Lowest energy at 5/2 flux quanta per cell in a rectangular lattice with plane group pg

A spinless charge in the infinite plane has H = (−i∇ − A)² + V, with

V = 0.3 C₁ − 0.3 C₂ − 0.2 C₃
C₁ = cos x
C₂ = sin x cos y
C₃ = sin 2x sin y

The coordinates are the phases bᵢ·r of the cell's reciprocal basis, so ∇² = ∂x² + 1.5∂y², with energies in units of ħ²b₁²/2m. Reciprocal vectors G = (h, j) have integer entries, and |G|² = h² + 1.5j². Lengths are in units of 1/b₁. The field B = curl A is uniform, and B times the cell's area is 2π × 5/2. Bound the bottom E₀ of the spectrum.

Bounds are rounded outwards (lower ones down, upper ones up) unless marked ≈, and the factors exp(−X/2) and √(1 − exp(−X)) below are rounded up. Percentages come from the printed numbers.

The cell's area is 4π²/√1.5, so B ≈ 0.4873105, and without V the Landau levels are (2n + 1)B. Term by term V ≥ −(0.3×1 + 0.3×1 + 0.2×1) = −0.8, and subdividing the cell proves V ≥ v = −0.506. Hence E₀ ≥ B + v ≥ −0.019. By the diamagnetic inequality, E₀ is also at least its value with no field, which plane waves put above −0.054. To mix the two, let K = (−i∇ − A)² ≥ B and write H = 0.8K + (0.2K + V). The bracket is at least the bottom of −0.2∇² + V, which plane waves put above −0.179. So E₀ ≥ 0.8B − 0.179 ≥ 0.210, better than either.

Let P project on the lowest Landau level. It turns a wave exp(iG·r) into exp(−X/2) times a unitary, with X = |G|²/2B. These are the waves of V and V²:

wave | G² | sum of coefficients' sizes ≤ | X | exp(−X/2) ≤
C₁ | 1 | 1 | 1.026 | 0.599
C₂ | 2.5 | 1 | 2.565 | 0.278
C₃ | 5.5 | 1 | 5.64 | 0.060
C₄ = sin x sin y | 2.5 | 1 | 2.565 | 0.278
C₅ = cos 2x | 4 | 1 | 4.10 | 0.129
C₆ = sin 2x cos y | 5.5 | 1 | 5.64 | 0.060
C₇ = cos 2y | 6 | 1 | 6.156 | 0.047
C₈ = cos x sin 2y | 7 | 1 | 7.18 | 0.028
C₉ = cos 2x cos 2y | 10 | 1 | 10.3 | 0.006
C₁₀ = sin 3x sin y | 10.5 | 1 | 10.8 | 0.005
C₁₁ = cos 3x sin 2y | 15 | 1 | 15.4 | 0.001
C₁₂ = cos 4x | 16 | 1 | 16.4 | 0.001
C₁₃ = cos 4x cos 2y | 22 | 1 | 22.6 | 0.001

So ‖PVP‖ ≤ 0.3×0.599 + 0.3×0.278 + 0.2×0.06 = 0.2751. Each wave leaks out of the level with amplitude √(1 − exp(−X)), so the squared coupling to higher levels is at most (0.3×0.801 + 0.3×0.961 + 0.2×0.999)² ≤ 0.531. It's also at most ‖PV²P‖, and
V² = 0.0775 − 0.06 C₄ + 0.0225 C₅ − 0.09 C₆ + 0.0125 C₇ + 0.03 C₈ − 0.0225 C₉ − 0.06 C₁₀ − 0.03 C₁₁ − 0.01 C₁₂ + 0.01 C₁₃
makes that at most 0.0775 + 0.06×0.278 + 0.0225×0.129 + 0.09×0.06 + 0.0125×0.047 + 0.03×0.028 + 0.0225×0.006 + 0.06×0.005 + 0.03×0.001 + 0.01×0.001 + 0.01×0.001 ≤ 0.105. The two blocks of H are at least B − 0.2751 ≥ 0.2122 and 3B + v ≥ 0.9559. The 2×2 matrix with that diagonal and squared coupling 0.105 gives E₀ ≥ 0.090, which is no improvement. From above, the level's Gaussian state damps each wave by exp(−X). Centred at (1, 0)π, where C₁ ≈ −1.00, C₂ ≈ 0 and C₃ ≈ 0, it gives E₀ ≤ 0.380.

The unitaries for (1, 0) and (0, 1) commute up to exp(±2πi × 2/5), so they reduce to 5×5 clock and shift matrices, times phases exp(iθ₁) and exp(iθ₂). Now let P keep N levels. At each θ, Ritz's method gives an upper bound. Any E < (2N + 1)B + v is a lower one if no eigenvalue falls below it on subtracting [PV²P − (PVP)²]/[(2N + 1)B + v − E] (Schur). The best state's energy is stationary in θ, so a grid of half-spacing δ misses it by at most ½Σ|V(G)|(|h| + |j|)²δ² ≈ 1.65δ², an allowance that the lower bounds include.

N | (2N + 1)B + v | E₀ ≥ | E₀ ≤ | width/(B − E₀) | allowance for θ | time
1 | 0.96 | 0.234 | 0.299 | 32% | 0.00022 | 0.6 s
2 | 1.93 | 0.269 | 0.294 | 12% | 0.00022 | 0.6 s
4 | 3.88 | 0.2797 | 0.2856 | 2.9% | 2.5×10⁻⁵ | 2.1 s
8 | 7.78 | 0.28112 | 0.28144 | 0.16% | 2.5×10⁻⁵ | 4.7 s
20 | 19.47 | 0.281175 | 0.281201 | 0.013% | 2.5×10⁻⁵ | 25 s

So 0.281175 ≤ E₀ ≤ 0.281201, and the lattice lowers the energy by between 0.206109 and 0.206136. The lowest level's upper bound alone finds 91% of the proved 0.206109. At other fields:

flux quanta | B | E₀ | B − E₀
0 | 0 | [−0.054, −0.053] | [0.053, 0.054]
2 | 0.3898 | [0.201, 0.202] | [0.187, 0.189]
5/2 | 0.4873105 | [0.281175, 0.281201] | [0.206109, 0.206136]
6 | 1.1695 | [0.884, 0.885] | [0.284, 0.286]